A donor in a flat parabolic dot

The confinement has ω_x = 0.5 and ω_y = 4. In effective atomic units and without spin, H = ½p² + 0.125x² + 8y² − 1/r. Enclose E, the lowest level with even parity under x → −x and odd parity under y → −y, in the 2D continuum.

Bounds, including intermediate ones, are rounded outwards (lower ones down, upper ones up), and each ε up to which W ≥ 0 is proved is rounded down. Gaps and percentages come from the printed numbers.

Expanded, H = H₀ − 1/r with H₀ = ½p² + 0.125x² + 8y². Its normal modes have Ω = 0.5 along x; Ω = 4 along y, with one quantum of 4 for the odd parity. So its spectrum in the sector starts at E₀ = 6.25.

Dropping the harmonic terms leaves the Coulomb level n = 3/2, so E ≥ −2/9. Giving 0.12p² to the attraction puts its level n = 3/2 at −(2/9)/0.24. Then H₀ − 0.12p² starts at 6.25·√0.76 ≥ 5.448. Together, E ≥ 4.522. From above, the trial function r e^(−λr) with n, abs(m) = 3/2, 1 has ⟨H⟩ = 0.5λ² − (2/3)λ + (965/32)/λ², and λ = 3 gives E ≤ 5.851.

To prove E ≥ ε, show that H − ε has no negative eigenvalue. For a share t of the kinetic energy, write H − ε = [t(p² + λ²)/2 − 1/r] + W. The bracket is diagonal in the Sturmians, which are Coulomb functions with the common exponent λ and ⟨1/r⟩ = 1. Its entries are tλn − 1, with n = radial nodes + |m| + ½, so only the first few are negative. If W ≥ 0, then W ≥ WP(PWP)⁻¹PW for any projector P (Aronszajn), and with P on a few Sturmians that leaves a finite matrix. For one function φ, with w = ⟨s, Wφ⟩ on each Sturmian s, the determinant changes sign, so that one negative eigenvalue is lifted, if ⟨φ, Wφ⟩ + Σw²/(tλn − 1) < 0. Sturmians left out of a table have w = 0.

Take t = 0.165, λ = 3.5 and ε = 4.7. Then H₀ − 0.0825p² starts at 6.25·√0.835 ≥ 5.7111. That is at least ε + tλ²/2 = 5.710625, so W ≥ 0. For the single Sturmian φ with n, abs(m) = 3/2, 1,
  Wφ = [4.38375/r − 10.825 + 0.125x² + 8y²]φ.
The table has each operator's element between s and φ at λ = 1. By scaling, w is their sum with the weights −10.825/3.5 ≈ −3.09286, 0.125/3.5³ ≈ 0.00291545 and 8/3.5³ ≈ 0.186589, plus 4.38375 for s = φ.
s (n, abs(m)) | overlap | x² | y² | w | tλn − 1 | w²/(tλn − 1)
3/2, 1 | 3/2 | 15/8 | 45/8 | 0.7995 | −0.13375 | −4.779
5/2, 1 | −√3/2 | −15√3/8 | −45√3/8 | 0.8511 | 0.44375 | 1.632
7/2, 1 | 0 | 15√6/16 | 45√6/16 | 1.292 | 1.02125 | 1.635
7/2, 3 | 0 | 21√10/16 | −21√10/16 | −0.7623 | 1.02125 | 0.5690
9/2, 1 | 0 | −3√10/16 | −9√10/16 | −0.3336 | 1.59875 | 0.06961
9/2, 3 | 0 | −3√70/16 | 3√70/16 | 0.2881 | 1.59875 | 0.05192
The last column and ⟨φ, Wφ⟩ = 0.7995 add up to −0.022 < 0. That lifts the bracket's only negative entry, so E ≥ 4.7.

A mixture φ = Σ c·s does better, at t = 0.13, λ = 4 and ε = 4.74. Then H₀ − 0.065p² starts at 6.25·√0.87 ≥ 5.8296. That covers ε + tλ²/2 = 5.78. With ⟨X⟩ for ⟨s, Xφ⟩ at λ = 4,
  w = ⟨s, Wφ⟩ = 3.48·n·c − 12.74⟨1⟩ + 0.125⟨x²⟩ + 8⟨y²⟩.
s (n, abs(m)) | c | ⟨1⟩ | ⟨x²⟩ | ⟨y²⟩ | w | tλn − 1 | w²/(tλn − 1)
3/2, 1 | 15 | 6.4910 | 0.67140 | 1.7548 | 9.727 | −0.22 | −430.1
5/2, 1 | −4 | −5.3940 | −1.3479 | −3.2947 | 7.393 | 0.3 | 182.2
7/2, 1 | −1 | 0.539214 | 1.13859 | 2.35676 | −0.05318 | 0.82 | 0.0034
7/2, 3 | 1 | 0.8750 | 1.949 | −0.9647 | −6.441 | 0.82 | 50.59
9/2, 1 | 0 | 0.4841 | −0.3395 | −0.1981 | −7.795 | 1.34 | 45.34
9/2, 3 | 0 | −0.3307 | −1.161 | 0.04514 | 4.429 | 1.34 | 14.64
11/2, 1 | 0 | 0 | −0.06160 | −0.5197 | −4.165 | 1.86 | 9.326
11/2, 3 | 0 | 0 | 0.1252 | 0.4329 | 3.479 | 1.86 | 6.507
11/2, 5 | 0 | 0 | 0.3813 | −0.3813 | −3.003 | 1.86 | 4.848
13/2, 1 | 0 | 0 | 0.04066 | 0.1786 | 1.434 | 2.38 | 0.86
13/2, 3 | 0 | 0 | 0.05029 | −0.1577 | −1.255 | 2.38 | 0.66
13/2, 5 | 0 | 0 | −0.11497 | 0.11497 | 0.9054 | 2.38 | 0.34
Here Σ cw = 109.9 and the last column sums to −114.8. Their total is negative, so E ≥ 4.74.

Now P takes all Sturmians with n ≤ N. The upper bound is Rayleigh–Ritz's in the same shells, with its own λ, and both are checked in interval arithmetic.
N | functions | λ | t | lower | upper | gap/binding | seconds, given λ
3/2 | 1 | 3.5 | 0.165 | 4.70 | 5.9 | 0.85 | 0.01
5/2 | 2 | 5 | 0.097 | 4.72 | 5.36 | 0.45 | 0.01
7/2 | 4 | 4 | 0.131 | 4.767 | 4.99 | 0.16 | 0.01
11/2 | 9 | 4 | 0.128 | 4.812 | 4.861 | 0.035 | 0.01
15/2 | 16 | 6 | 0.0672 | 4.8264 | 4.8388 | 0.0087 | 0.01
21/2 | 30 | 6 | 0.067 | 4.83051 | 4.8323 | 0.0013 | 0.01
29/2 | 56 | 5 | 0.09039 | 4.830967 | 4.831043 | 5.4e-5 | 0.04
41/2 | 110 | 6 | 0.067 | 4.83098668 | 4.83098763 | 6.7e-7 | 0.04
The binding energy obeys 1.41901237 ≤ E₀ − E ≤ 1.41901332, and relative gaps use its lower end. The earlier lower bounds fall short of the best upper one by 356% (free atom), 22% (shared kinetic energy), 9.2% (one-function projection) and 6.4% (mixture). For a host like InP (mass 0.08, permittivity 12.5) the energy unit is 13.9 meV, so this level lies about 19.7 meV below E₀.

Keeping only the lowest angular momenta, at N = 29/2 and the same λ, with t searched afresh:
max abs(m) | its weight in ψ at N = 41/2 (uncertified) | lower | upper
1 | 0.8817 | 4.770 | 5.23
3 | 0.1014 | 4.818 | 4.913
5 | 0.0142 | 4.8281 | 4.851
7 | 0.0022 | 4.83031 | 4.8357
9 | 3.7e-4 | 4.83083 | 4.8321

At N = 29/2 and λ = 5, a small t leaves more Sturmians with tλn < 1, and a large t makes W ≥ 0 fail sooner:
t | 1/(tλ) | W ≥ 0 is proved up to ε = | lower
0.009 | 22.2 | 6.109 | none found
0.02 | 10.0 | 5.937 | 4.8246
0.05 | 4.00 | 5.466 | 4.83006
0.09039 | 2.21 | 4.830967 | 4.830967
0.18 | 1.11 | 3.409 | 3.40

The best Ritz function's moments (uncertified), with the first trial's in brackets, are ⟨1/r⟩ ≈ 1.58 (2.00), ⟨x²⟩ ≈ 0.406 (0.139) and ⟨y²⟩ ≈ 0.345 (0.417).

Other levels, bounded the same way:
sector | level | lower | upper | level − E ≥ | ≤
even in x, even in y | 1 | −1.1375 | −1.1374 | −5.9685 | −5.9683
odd in x, even in y | 1 | 1.8868 | 1.8869 | −2.9442 | −2.9440
odd in x, odd in y | 1 | 6.0133 | 6.0134 | 1.1823 | 1.1825

The sector's lowest level of H + gy² is concave in g, and its slope is the mean ⟨y²⟩. So the chords between lower bounds at ±g and E ≤ 4.83098763 enclose that mean.
g | lower at g | lower at −g | mean ≥ | ≤
0.04 | 4.84477227 | 4.81716119 | 0.3446 | 0.3457
0.004 | 4.83236576 | 4.82959947 | 0.3445 | 0.3471
0.0004 | 4.83112459 | 4.83084877 | 0.3424 | 0.3472